Hydrogen in a hard sphere with a tetrahedral field

In atomic units and without spin, H = ½p² − 1/r + 0.02(x²z − y²z) in the continuum ball r < 4, with ψ = 0 at its wall. Enclose E, the lowest level with L_z ≡ 1 mod 2 and odd parity in y. Levels are counted within that sector.

Bounds are rounded outwards (lower ones and floors down, upper ones up). Gaps come from the printed numbers.

Split off U = 0.02(x²z − y²z), which is at least −0.4928 in the ball. The rest separates, and local energies bound its first levels:
level | orbital (m) | at least | with U = −0.4928
1 | 2p (1) | 0.1435 | −0.3493
2 | 3d (1) | 0.6213 | 0.1285
3 | 4f (1) | 1.1430 | 0.6502

Try f = r(4 − r)Y(1, 1), where Y(ℓ, m) are normalized spherical harmonics with Condon–Shortley signs, taken real and going as sin mφ.
  (x²z − y²z)Y(1, 1) = r³[−(2√5/35)Y(2, 1) + (√210/105)Y(4, 3) + (√30/105)Y(4, 1)], and ⟨r³⟩ = 56/3.
With ⟨½p²⟩ = 21/32 and ⟨1/r⟩ = 7/16, E ≤ 0.65625 − 0.4375 ≤ 0.2188, and the variance is 0.1785. Temple's bound E ≥ ⟨H⟩ − variance/(ρ − ⟨H⟩) needs a floor ρ under level 2 but above ⟨H⟩, and 0.1285 is too low.

To raise it, replace U by sU − 0.4928(1 − s), so that every level rises with s. A floor ρ for one level then stays valid at larger s. There, each negative root of (H − ρ)v = μ(H − ρ)²v in a basis gives a floor ρ + 1/μ for one of the levels below (Lehmann). With 308 polynomials, and each s chosen beforehand from their Ritz values:
s | floor used | new floors, from level 1 | seconds, given the matrices
1 | 0.6502 for level 3 | 0.1385, 0.6154 | 0.04
With ρ = 0.6154 as the floor for level 2, the single function f gives about 0.21875 − 0.1785/0.3967, so E ≥ −0.24. Four orthogonal functions, each normalized, do better:
function | row of H | row of H² | coefficient
r(4 − r)Y(1, 1) | 0.2188, 0.3147, −0.0537, 0.0618 | 0.22639, 0.93954, −0.07852, 0.17072 | 50
r(4 − r)(r − 5/2)Y(1, 1) | 0.3147, 1.4813, −0.0416, 0.0615 | 0.93954, 4.51087, −0.15905, 0.32970 | −10
r²(4 − r)Y(2, 1) | −0.0537, −0.0416, 0.7500, 0 | −0.07852, −0.15905, 1.15009, −0.00967 | 1
r⁴(4 − r)Y(4, 3) | 0.0618, 0.0615, 0, 2.1125 | 0.17072, 0.32970, −0.00967, 7.95570 | −1
That mixture has ⟨H⟩ ≈ 373.8045/2602 ≈ 0.1437, ⟨H²⟩ ≈ 71.49813/2602 ≈ 0.02748 and variance 0.00683, so 0.129 ≤ E ≤ 0.144.

Lehmann's lower bound is Temple's for the best mixture. Here it and Ritz's upper bound use polynomials in r, x, y and z that vanish at the wall, and Δ ≈ 0.477 is the distance to level 2.
degree | functions | Lehmann from 0.6154 | Ritz | gap/Δ | seconds, given the matrices
2 | 1 | −0.24 | 0.22 | 0.96 | 0.003
3 | 3 | 0.128 | 0.142 | 0.029 | 0.003
4 | 7 | 0.1347 | 0.1402 | 0.012 | 0.003
5 | 13 | 0.1361 | 0.1390 | 0.0061 | 0.003
6 | 22 | 0.138544 | 0.138592 | 1.0e-4 | 0.005
8 | 50 | 0.1385788 | 0.1385863 | 1.6e-5 | 0.005
10 | 95 | 0.138585796 | 0.138585815 | 4.0e-8 | 0.01
The first floor, 0.1285, is below E itself.

The best function has ⟨x²z − y²z⟩ ≈ −0.497 (f has 0), and its largest weights are 0.9922 on Y(1, 1), 0.0068 on Y(2, 1), 8.5e-4 on Y(4, 3), 1.2e-4 on Y(4, 1) and 1.6e-5 on Y(3, 3) (uncertified).

Scaling the applied field:
factor | steps in s | level 2's floor before | after | lower | upper
0.1 | 1 | 0.5720 | 0.6212 | 0.143477 | 0.143479
0.3 | 1 | 0.4734 | 0.6208 | 0.143085 | 0.143086
0.7 | 1 | 0.2763 | 0.6184 | 0.141114 | 0.141115
1 | 1 | 0.1285 | 0.6154 | 0.138585 | 0.138586
1.3 | 2 | −0.0194 | 0.5803 | 0.135137 | 0.135139